The dipole moment μ_z of trans-HBOH from energy bounds alone

HBOH is a chain H–B–O–H′ with dihedral angle τ (0° is cis), with z pointing from B to O and H in the yz plane on the +y side. It has B–H = 1.21 Å, B–O = 1.33 Å, O–H′ = 0.97 Å, ∠HBO = 121°, ∠H′OB = 115° and τ = 180°. Ĥ is the Coulomb Hamiltonian of 7 electrons (8 more are frozen) in 8 orbitals: 5a′² 6a′² 1a″² 7a′¹ of Hartree–Fock (ROHF) in cc-pVDZ, and the 4 virtual combinations closest to the STO-3G space. Its rounded integrals define a finite-basis problem, not the continuum one. Energies are in mEh, with totals counted from E(ROHF) = −100.693 Eh. The spin-averaged Fock levels are 5a′ −614 (88% on O), 6a′ −555 (48% on H), 1a″ −552 (87% on O), 7a′ −92 (91% on B), 2a″ 265 (88% on B), 8a′ 496 (54% on H′), 9a′ 694 (50% on B) and 10a′ 769 (63% on B). Percentages are uncertified weights of orbitals on atoms and, below, of vectors in excitations i → a of the ROHF determinant (only the largest are listed).

ψ is the lowest of 1204 ²A′ states (in Cs), and A is the dipole moment μ_z, Σqz over all charges q, about the centre of nuclear charge (in D). Operators are projected on these states. Enclose ⟨A⟩ in ψ from the concavity of the lowest energy of Ĥ + λA, using a sharp floor under the second level and these trial states, found anew at each λ in fixed orbitals: Ritz vectors in the Hartree–Fock determinant's Krylov spaces. Bounds are rounded outwards. Widths are taken from the printed bounds; other table entries, intermediate steps and diagnostics use unrounded values.

As exceptions, the worked example's bounds on ⟨A⟩, its δ, each λ* and ratios quoted in the text come from the printed numbers. The Ritz bound U is rounded up, and Temple's L down.

Shell by shell, ROHF gives −5.721 (frozen electrons) − 2×2.624 (5a′) + 2×5.429 (6a′) − 2×2.028 (1a″) + 4.928 (7a′) ≈ 0.76. A's spectrum lies between A₋ = −24.8 and A₊ = 31.7. With ψ as a trial state, the lowest ²A′ level of Ĥ + λ(A − 0.8) obeys E₀(λ) ≤ E₀(0) + λ(⟨A⟩ − 0.8). So ⟨A⟩ is enclosed by a Ritz bound U ≥ E₀(0) and Temple's L = E − σ²/(β − E) ≤ E₀(±λ), where E and σ are a trial state's mean energy and spread. β is the second level (at λ = 0, 89% 6a′ → 7a′) rounded down, and is proved by an untimed Cholesky factorization after lifting the lowest state. λ is in mEh per D.

Krylov 6 (6 functions) has U = −31.527. At λ = 5, L = −31.0366 − 12.606²/(311 + 31.0366) ≈ −31.502, so ⟨A⟩ ≥ 0.8 + (−31.502 + 31.527)/5 ≈ 0.80. At λ = −5, L = −33.4793 − 16.437²/(308 + 33.4793) ≈ −34.271, so ⟨A⟩ ≤ 0.8 + (−31.527 + 34.271)/5 ≈ 1.35.
λ | E | σ | β | L | ⟨A⟩
−20 | −48.612 | 22.9 | 234 | −50.466 | ≤ 1.75
−10 | −36.939 | 18.3 | 295 | −37.943 | ≤ 1.45
−5 | −33.479 | 16.4 | 308 | −34.271 | ≤ 1.35
−2 | −32.131 | 15.4 | 310 | −32.820 | ≤ 1.45
−1 | −31.800 | 15.0 | 310 | −32.456 | ≤ 1.73
0 | −31.528 | 14.6 | 311 | −32.149 | –
1 | −31.314 | 14.2 | 311 | −31.903 | ≥ 0.42
2 | −31.159 | 13.8 | 311 | −31.715 | ≥ 0.70
5 | −31.037 | 12.6 | 311 | −31.502 | ≥ 0.80
10 | −31.956 | 11.3 | 311 | −32.330 | ≥ 0.71
20 | −37.854 | 13.1 | 285 | −38.383 | ≥ 0.45

Summed over excited states, the uncertified curvature −E₀″(0) is χ = 2×1.12²/414 (49% 7a′ → 8a′) + 2×1.89²/493 (79% 1a″ → 2a″) + 2×1.09²/637 (63% 7a′ → 10a′) + 2×1.66²/696 (49% 6a′ → 8a′) + … ≈ 0.0585. If the uncertainty δ = U − L(0) = 0.622 and χ stayed constant, ±λ would give a width of 2δ/λ + χλ, which is least, 0.54, at λ* = √(1.244/0.0585) ≈ 4.6. Of the actual 0.55, rounding aside, about 54% comes from curvature, 37% from the errors of L and the rest from the error of U. Upper bounds E cannot replace L: doing so at λ = ±0.1 would claim [1.0398, 1.0456], and miss the true 1.0485.

For each trial space, trying round λ in a range set by λ*, the excitation gap and A's spread, and with the width in units of 0.286, the distance from ROHF's 0.762 to the uncertified true 1.048:
trial | dimension | ms each | δ | λ* | best λ tried | lower | upper | width
ROHF | 1 | <0.1 | 150 | 72 | ±20 | −9 | 13 | 77
Krylov 2 | 2 | 2 | 17 | 24 | ±20 | −0.9 | 3.2 | 14
Krylov 4 | 4 | 4 | 2.9 | 10 | ±10 | 0.5 | 1.9 | 4.9
Krylov 6 | 6 | 8 | 0.62 | 4.6 | ±5 | 0.80 | 1.35 | 1.9
Krylov 8 | 8 | 10 | 0.076 | 1.6 | ±2 | 0.95 | 1.15 | 0.70
Krylov 12 | 12 | 13 | 0.0015 | 0.23 | ±0.2 | 1.035 | 1.062 | 0.094
Krylov 16 | 16 | 16 | 3.7×10⁻⁵ | 0.036 | ±0.05 | 1.0462 | 1.0507 | 0.016

From Krylov 6 to Krylov 16, δ shrinks 17000-fold and the width 120-fold. The ROHF value, 0.76192, is first excluded by Krylov 6, and Krylov 16 proves that correlation in this space raises ⟨A⟩ by 0.2842 to 0.2888 D. ⟨A⟩ is positive, as Krylov 4 is the first to prove. Of the uncertified shift, 0.286, changes of occupation (chiefly 5a′ −0.009, 6a′ −0.019, 1a″ −0.017, 2a″ +0.020 and 9a′ +0.013) supply 0.072. The other 0.214 is off-diagonal, A_pq times the density matrix, with its largest terms from 1a″–2a″ (2×1.80×0.0539 ≈ 0.19), 5a′–7a′ (2×1.31×0.0161 ≈ 0.042) and 6a′–10a′ (2×1.05×(−0.0174) ≈ −0.037).

Varying B–O, with new orbitals but λ kept near its best value above, Krylov 16 gives:
B–O | ROHF value | β − U | δ | λ | lower | upper
1.20 Å | 1.42 | 339 | 5.0×10⁻⁵ | ±0.05 | 1.6596 | 1.6643
1.33 Å | 0.76 | 343 | 3.7×10⁻⁵ | ±0.05 | 1.0462 | 1.0507
1.60 Å | −0.6 | 282 | 0.00045 | ±0.1 | −0.165 | −0.147
1.80 Å | −1.56 | 214 | 0.0063 | ±0.2 | −0.947 | −0.862
2.10 Å | −2.85 | 128 | 0.19 | ±0.2 | −2.6 | −0.6

So ⟨A⟩ falls at each step up to 1.80 Å, and it has opposite signs at 1.33 Å and 1.60 Å.